The second gap of the optical superlattice −3 cos 2x + 2.5 cos 6x

An atom on the infinite line has H = −d²/dx² + V with V = −3 cos 2x + 2.5 cos 6x, of period π, in recoil units. Bound the gap between bands 2 and 3.

Bounds are rounded outwards (lower ones down, upper ones up). Percentages, and bounds on the gap for this V, come from the printed numbers.

V is even, so by Floquet theory gap n lies between the levels aₙ and bₙ that grow out of cos nx and sin nx. Here they are a₂ and b₂, of period π. Subdividing the period proves V ≥ v = −4.15, against −5.5 from the amplitudes alone.

a₂ is the second level among 1, cos 2x, cos 4x, …, where
V × 1 = −3 cos 2x + 2.5 cos 6x
V cos 2x = −1.5 − 0.25 cos 4x + 1.25 cos 8x
V cos 4x = −0.25 cos 2x − 1.5 cos 6x + 1.25 cos 10x
Twice the mean of f(H − E)g, for f and g up to cos 4x, is the matrix

  [−2E, −3, 0]
  [−3, 4 − E, −0.25]
  [0, −0.25, 16 − E]

At E = 4.911 its pivots in Gaussian elimination (exact in sign) are −9.82, 0.00531 and −0.681. As two are negative, min–max gives a₂ < 4.911. On the omitted waves H − E ≥ q² + v − E, where q ≥ 6 is the wave number. So the Schur complement is at least the matrix minus Σ uuᵀ/(q² + v − E), with u each wave's column of couplings. For the lower bound take E = 4.866:

omitted | u | denominator
cos 6x | (2.5, 0, −1.5) | 36 − 4.15 − 4.866 = 26.984
cos 8x | (0, 1.25, 0) | 64 − 4.15 − 4.866 = 54.984
cos 10x | (0, 0, 1.25) | 100 − 4.15 − 4.866 = 90.984

The entries that change are
(1, 1): −9.732 − 6.25/26.984 ≈ −9.96362
(1, 3): 0 + 3.75/26.984 ≈ 0.13897
(2, 2): −0.866 − 1.5625/54.984 ≈ −0.89442
(3, 3): 11.134 − 2.25/26.984 − 1.5625/90.984 ≈ 11.03344

The pivots become −9.96, 0.00887 and 1.43. As only one is negative, a₂ ≥ 4.866.

b₂ is the lowest level among sin 2x, sin 4x, sin 6x, …, where
V sin 2x = −2.75 sin 4x + 1.25 sin 8x
V sin 4x = −2.75 sin 2x − 1.5 sin 6x + 1.25 sin 10x
V sin 6x = −1.5 sin 4x − 1.5 sin 8x + 1.25 sin 12x
Up to sin 6x the matrix is

  [4 − E, −2.75, 0]
  [−2.75, 16 − E, −1.5]
  [0, −1.5, 36 − E]

At E = 3.397 its pivots are 0.603, 0.0615 and −3.96. As one is negative, b₂ < 3.397. For the lower bound take E = 3.37:

omitted | u | denominator
sin 8x | (1.25, 0, −1.5) | 64 − 4.15 − 3.37 = 56.48
sin 10x | (0, 1.25, 0) | 100 − 4.15 − 3.37 = 92.48
sin 12x | (0, 0, 1.25) | 144 − 4.15 − 3.37 = 136.48

The entries that change are
(1, 1): 0.63 − 1.5625/56.48 ≈ 0.602335
(1, 3): 0 + 1.875/56.48 ≈ 0.033198
(2, 2): 12.63 − 1.5625/92.48 ≈ 12.613104
(3, 3): 32.63 − 2.25/56.48 − 1.5625/136.48 ≈ 32.578714

The pivots become 0.602, 0.0578 and 1.12. As none is negative, b₂ ≥ 3.37.

So 1.469 ≤ a₂ − b₂ ≤ 1.541. With other numbers of waves in each sector:

waves | b₂ | a₂ | uncertainty/gap | time
2 | [3.369, 3.400] | [4.865, 4.916] | 5.5% | 3 ms
3 | [3.370, 3.397] | [4.866, 4.911] | 4.8% | 2 ms
4 | [3.37167, 3.37264] | [4.871, 4.894] | 1.6% | 3 ms
5 | [3.3717118, 3.3717171] | [4.872558, 4.872605] | 0.0035% | 3 ms
6 | [3.3717119, 3.3717153] | [4.8725600, 4.8725693] | 0.00085% | 3 ms

The gap therefore lies in [1.5008447, 1.5008574]. Against a₂ ≈ 4.87256, the upper bound from three waves, 4.91073, is 0.03817 too high and the lower one, 4.86697, is 0.00559 too low. Using the smallest denominator throughout would leave it 0.03049 too low. Aronszajn's projection of V − v on the same waves leaves it 0.00468 too low.

Perturbatively, a₂ − b₂ is about twice the amplitude for scattering from wave number −2 to 2. Keeping only forward steps:
−2 → 0 → 2: (−1.5)×(−1.5)/4 ≈ 0.563
Twice that is about 1.13, which is 0.753 times the true value.

Changing one amplitude:

amplitude of cos 6x | a₂ − b₂
−2.5 | [0.382, 0.383]
0 | [0.932, 0.933]
1.25 | [1.21, 1.22]
2.5 | [1.50, 1.51]
5 | [2.01, 2.02]
7.5 | [2.44, 2.45]